How many bosons? The ground state of the Bose–Hubbard model on a triangle

The bonds ⟨ij⟩ are 1–2, 1–3, 2–3. Any number N of bosons have H = −Σ t(bᵢ†bⱼ + bⱼ†bᵢ) + Σ U nᵢ(nᵢ − 1)/2 − μN. Enclose the lowest eigenvalue E₀ for
  (a) t = 1; U = 8; μ = 2
  (b) t = 1; U = 12; μ = 11

Bounds are rounded outwards (lower ones down, upper ones up). Percentages come from the rounded numbers as printed.

(a) For positive ψ and no positive off-diagonal element, the least ratio Hψ/ψ is a lower bound (Barta). For one boson, the hopping maps (1, 1, 1) to (−2, −2, −2), so it gives each boson at least −2. The energy is thus at least −4N plus 8 times the number of pairs that share a site when the bosons are spread evenly. For N = 0, 1, 2, … that is 0, −4, −8, −12, −8, −4, 0, and this convex bound rises from there. Within each sector below, H is written without −μN, and E(N) is its lowest level.

Take N = 3. Use the symmetric wavefunction ψ of the N positions, labelled by the sites' occupations. A hop from a site with n bosons then carries a factor n. No off-diagonal element is positive, so by Perron–Frobenius some ground state is nonnegative and has every symmetry. Up to the site permutations (1 2 3) and (1 2), the amplitudes (with their weights) are ψ₁ on 300 (3), ψ₂ on 210 (18), ψ₃ on 111 (6). The weight w counts the configurations that share an amplitude, times N!/Π nᵢ!. H is symmetric for the squared norm Σ wψ², and ⟨H⟩ = Σ wψ(Hψ)/Σ wψ². On the amplitudes, H acts as
  (Hψ)₁ = 24ψ₁ − 6ψ₂
  (Hψ)₂ = −ψ₁ + 5ψ₂ − 2ψ₃
  (Hψ)₃ = −6ψ₂
ψ = (3, 11, 36) gives Hψ = (6, −20, −66), with ratios of about 2, −1.82, −1.83. The least gives E(3) ≥ −11/6 ≥ −1.8334, and ⟨H⟩ = (54 − 3960 − 14256)/(27 + 2178 + 7776) = −2018/1109 ≤ −1.8196. With μ that is [−7.8334, −7.8196].

Take N = 2. The amplitudes (with their weights) are ψ₁ on 200 (3), ψ₂ on 110 (6). Now
  (Hψ)₁ = 8ψ₁ − 4ψ₂
  (Hψ)₂ = −2ψ₁ − 2ψ₂
ψ = (3, 8) gives Hψ = (−8, −22), with ratios of about −2.67, −2.75. The least gives E(2) ≥ −11/4 = −2.75, and ⟨H⟩ = (−72 − 1056)/(27 + 384) = −376/137 ≤ −2.7445. With μ that is [−6.75, −6.7445].

Take N = 4. The amplitudes (with their weights) are ψ₁ on 400 (3), ψ₂ on 310 (24), ψ₃ on 220 (18), ψ₄ on 211 (36). Now
  (Hψ)₁ = 48ψ₁ − 8ψ₂
  (Hψ)₂ = −ψ₁ + 23ψ₂ − 3ψ₃ − 3ψ₄
  (Hψ)₃ = −4ψ₂ + 16ψ₃ − 4ψ₄
  (Hψ)₄ = −2ψ₂ − 2ψ₃ + 4ψ₄
ψ = (1, 4, 7, 19) gives Hψ = (16, 13, 20, 54), with ratios of about 16, 3.25, 2.86, 2.84. The least gives E(4) ≥ 54/19 ≥ 2.8421, and ⟨H⟩ = (48 + 1248 + 2520 + 36936)/(3 + 384 + 882 + 12996) = 4528/1585 ≤ 2.8568. With μ that is [−5.1579, −5.1432].

Every untreated N is above −7.8196 by the first list. Comparing the intervals, the ground state has N = 3.

Hence −7.8334 ≤ E₀ ≤ −7.8196, a gap of 0.18% of the trial energy's depth below the vacuum (at 0). Numerically (uncertified) E₀ ≈ −7.8212, so the lower bound has 88% of the slack.

(b) For one boson, the hopping maps (1, 1, 1) to (−2, −2, −2), so it gives each boson at least −2. The energy is thus at least −13N plus 12 times the number of pairs that share a site when the bosons are spread evenly. For N = 0, 1, 2, … that is 0, −13, −26, −39, −40, −41, −42, −31, −20, −9, and this convex bound rises from there.

Take N = 6. Up to the site permutations (1 2 3) and (1 2), the amplitudes (with their weights) are ψ₁ on 600 (3), ψ₂ on 510 (36), ψ₃ on 420 (90), ψ₄ on 411 (90), ψ₅ on 330 (60), ψ₆ on 321 (360), ψ₇ on 222 (90). Now
  (Hψ)₁ = 180ψ₁ − 12ψ₂
  (Hψ)₂ = −ψ₁ + 119ψ₂ − 5ψ₃ − 5ψ₄
  (Hψ)₃ = −2ψ₂ + 84ψ₃ − 2ψ₄ − 4ψ₅ − 4ψ₆
  (Hψ)₄ = −2ψ₂ − 2ψ₃ + 72ψ₄ − 8ψ₆
  (Hψ)₅ = −6ψ₃ + 72ψ₅ − 6ψ₆
  (Hψ)₆ = −ψ₃ − 2ψ₄ − ψ₅ + 43ψ₆ − 3ψ₇
  (Hψ)₇ = −12ψ₆ + 36ψ₇
ψ = (1, 1, 1, 2, 2, 8, 26) gives Hψ = (168, 103, 38, 76, 90, 259, 840), with ratios of about 168, 103, 38, 38, 45, 32.375, 32.31. The least gives E(6) ≥ 420/13 ≥ 32.3076, and ⟨H⟩ = (504 + 3708 + 3420 + 13680 + 10800 + 745920 + 1965600)/(3 + 36 + 90 + 360 + 240 + 23040 + 60840) ≤ 32.4272. With μ that is [−33.6924, −33.5728].

Take N = 5. The amplitudes (with their weights) are ψ₁ on 500 (3), ψ₂ on 410 (30), ψ₃ on 320 (60), ψ₄ on 311 (60), ψ₅ on 221 (90). Now
  (Hψ)₁ = 120ψ₁ − 10ψ₂
  (Hψ)₂ = −ψ₁ + 71ψ₂ − 4ψ₃ − 4ψ₄
  (Hψ)₃ = −2ψ₂ + 45ψ₃ − 2ψ₄ − 3ψ₅
  (Hψ)₄ = −2ψ₂ − 2ψ₃ + 36ψ₄ − 6ψ₅
  (Hψ)₅ = −2ψ₃ − 4ψ₄ + 20ψ₅
ψ = (1, 2, 5, 12, 33) gives Hψ = (100, 73, 98, 220, 602), with ratios of about 100, 36.5, 19.6, 18.33, 18.24. The least gives E(5) ≥ 602/33 ≥ 18.2424, and ⟨H⟩ = (300 + 4380 + 29400 + 158400 + 1787940)/(3 + 120 + 1500 + 8640 + 98010) ≤ 18.2910. With μ that is [−36.7576, −36.7090].

Take N = 4. The amplitudes (with their weights) are ψ₁ on 400 (3), ψ₂ on 310 (24), ψ₃ on 220 (18), ψ₄ on 211 (36). Now
  (Hψ)₁ = 72ψ₁ − 8ψ₂
  (Hψ)₂ = −ψ₁ + 35ψ₂ − 3ψ₃ − 3ψ₄
  (Hψ)₃ = −4ψ₂ + 24ψ₃ − 4ψ₄
  (Hψ)₄ = −2ψ₂ − 2ψ₃ + 8ψ₄
ψ = (1, 5, 10, 36) gives Hψ = (32, 36, 76, 258), with ratios of about 32, 7.2, 7.6, 7.17. The least gives E(4) ≥ 43/6 ≥ 7.1666, and ⟨H⟩ = (96 + 4320 + 13680 + 334368)/(3 + 600 + 1800 + 46656) ≤ 7.1845. With μ that is [−36.8334, −36.8155].

Take N = 3. The amplitudes (with their weights) are ψ₁ on 300 (3), ψ₂ on 210 (18), ψ₃ on 111 (6). Now
  (Hψ)₁ = 36ψ₁ − 6ψ₂
  (Hψ)₂ = −ψ₁ + 9ψ₂ − 2ψ₃
  (Hψ)₃ = −6ψ₂
ψ = (1, 5, 25) gives Hψ = (6, −6, −30), with ratios 6, −1.2, −1.2. The least gives E(3) ≥ −6/5 = −1.2, and ⟨H⟩ = (18 − 540 − 4500)/(3 + 450 + 3750) = −558/467 ≤ −1.1948. With μ that is [−34.2, −34.1948].

Every untreated N is above −36.8155 by the first list. Comparing the intervals, the ground state has N = 4.

Hence −36.8334 ≤ E₀ ≤ −36.8155, a gap of 0.049% of the trial energy's depth below the vacuum (at 0). Numerically E₀ ≈ −36.8165, so the lower bound has 94% of the slack.